Is there a gap in a four-state chain with the moves 01 ↔ 10, 02 ↔ 11 and 22 ↔ 31?

Each site of an infinite chain has the states |0⟩, |1⟩, |2⟩, |3⟩, and H = Σhᵢ, where hᵢ acts on 2 consecutive sites as P₁ + P₂ + P₃ + P₄, with orthogonal projectors on
P₁: 2|01⟩ − |10⟩
P₂: |02⟩ − |11⟩
P₃: |22⟩ − 2|31⟩
P₄: |33⟩
Bound Δ, the infimum of the positive spectrum over all finite defects and domain walls between zero-energy states.

All bounds are rounded outwards (lower ones down, upper ones up). The percentage width comes from the printed bounds, as does the percentage after “at least”, which is rounded down.

The moves conserve the count N(1) + 2N(2) + 3N(3). Up to period 3, the repeating patterns on which no term acts are 0, 03, 12, 23, 003, 032 and 132.

Upper bounds. H maps a finite defect in such patterns only to other shapes and positions of it, and any positive level among these is at least Δ (z is the Bloch phase per step, tried at ±1). A search of hundreds of defects for low levels gave these examples:
- …000 1 000… only hops, in steps of 1. On it 5H = 5 − 2z − 2z⁻¹. At z = 1 this is 1/5.
- …000 3223 000… and …000 3313 000… form a closed class, which stays in place. On it 5H = [[1,−2], [−2,9]]. Here the lowest level is (5 − 2√5)/5 ≤ 0.1056.
- …0303 1 1212… and …3030 2 2121… form a closed class, which travels in steps of 2. On it 10H = [[13,−4−5z⁻¹], [−4−5z,7]]. At z = 1 the lowest level is (10 − 3√10)/10 ≤ 0.05132.
- …000 33 1212… reaches more than 1000 shapes. Keeping 3, 10, 40, 200, 1000 of them, always adding the narrowest neighbour (widths up to 4, 11, 41, 201, 1001), and minimizing ⟨H²⟩/⟨H⟩, which ignores zero modes, gives Δ ≤ 0.304, 0.0588, 0.047826, 0.0478096, 0.0478096.

On 3 sites, h₁+h₂ splits the strings on which it acts into connected classes:
001 010 100 (and 1 more with this spectrum): [[4,−2,0], [−2,5,−2], [0,−2,1]]/5, eigenvalues 0, 3/5, 7/5
002 011 020 101 110: [[5,−5,0,0,0], [−5,13,0,−4,0], [0,0,5,0,−5], [0,−4,0,10,−4], [0,0,−5,−4,7]]/10, characteristic polynomial x(50x⁴ − 200x³ + 267x² − 134x + 19), eigenvalues 0, 0.230, 0.740, 1.26, 1.77
012 021 102 111: [[8,0,−4,0], [0,5,0,−5], [−4,0,7,−5], [0,−5,−5,10]]/10, characteristic polynomial x(x − 1)(20x² − 40x + 13), eigenvalues 0, (10 − √35)/10, 1, (10 + √35)/10
013 103 (and 5 more with this spectrum): [[4,−2], [−2,1]]/5, eigenvalues 0, 1
022 031 112: [[7,−4,−5], [−4,8,0], [−5,0,5]]/10, characteristic polynomial x(10x² − 20x + 9), eigenvalues 0, (10 − √10)/10, (10 + √10)/10
033 (and 4 more with this spectrum): 1
221 302 311: [[2,0,−4], [0,5,−5], [−4,−5,13]]/10, characteristic polynomial x(5x² − 10x + 3), eigenvalues 0, (5 − √10)/5, (5 + √10)/5
222 231 312: [[2,−2,−2], [−2,4,0], [−2,0,4]]/5, eigenvalues 0, 4/5, 6/5
322 331: [[1,−2], [−2,9]]/5, characteristic polynomial 5x² − 10x + 1, eigenvalues (5 − 2√5)/5, (5 + 2√5)/5
333: 2

Lower bounds. Let εₘ be the least nonzero level of m consecutive terms with open ends. Terms more than 1 apart commute, so their products are ≥ 0, and ‖h‖ ≤ 1. Squaring the block and adding its translates, as Knabe did, then gives Δ ≥ (mεₘ − 1)/(m − 1), which no length below makes positive. More flexibly, a semidefinite program makes Σᵢⱼhᵢhⱼ/(m − |i − j|) − γΣhᵢ/m + Y⊗1 − 1⊗Y ≥ 0 on the block, where Y acts on the excited states of m − 1 terms, within each class of strings that they connect. Over all translates Y cancels and only distant products are missing, so H² ≥ γH and Δ ≥ γ.
m | largest matrix | εₘ ≥ | in the class of | unknowns in Y | γ | seconds
2 | 5 | 0.1055 | 322 | 4 | fails (≈ −0.43) | 0.03
3 | 12 | 0.0834 | 3222 | 46 | fails (≈ −0.0031) | 0.1
4 | 33 | 0.0652 | 32221 | 401 | 0.0478095 | 1
5 | 93 | 0.0609 | 322212 | – | not run | 0.4

What mattered at m = 4. Each version of that inequality is limited by a worst block state (uncertified), whose products at distance 0, 1, … add up to about the best γ, in units of its energy. With Y = 0 it has 43, 47, 7, 3% of its energy on successive terms, whereas Y forces equal shares.
version | % of its energy in the leading parts of h | products by distance | γ
Y = 0 | P₃: 54, P₄: 43, P₂: 3 | 1.000, −1.246, ≈0, ≈0 | none
no products beyond distance 1 | P₁: 63, P₂: 37, the rest: <1 | 1.000, −1.137 | none
full | P₃: 53, P₂: 24, P₄: 23 | 1.0000, −0.9522, ≈0, ≈0 | 0.0478095

So 0.0478095 ≤ Δ ≤ 0.0478096, a width of under 0.001% of the upper bound. The level ε₅ exceeds Δ by at least 27%.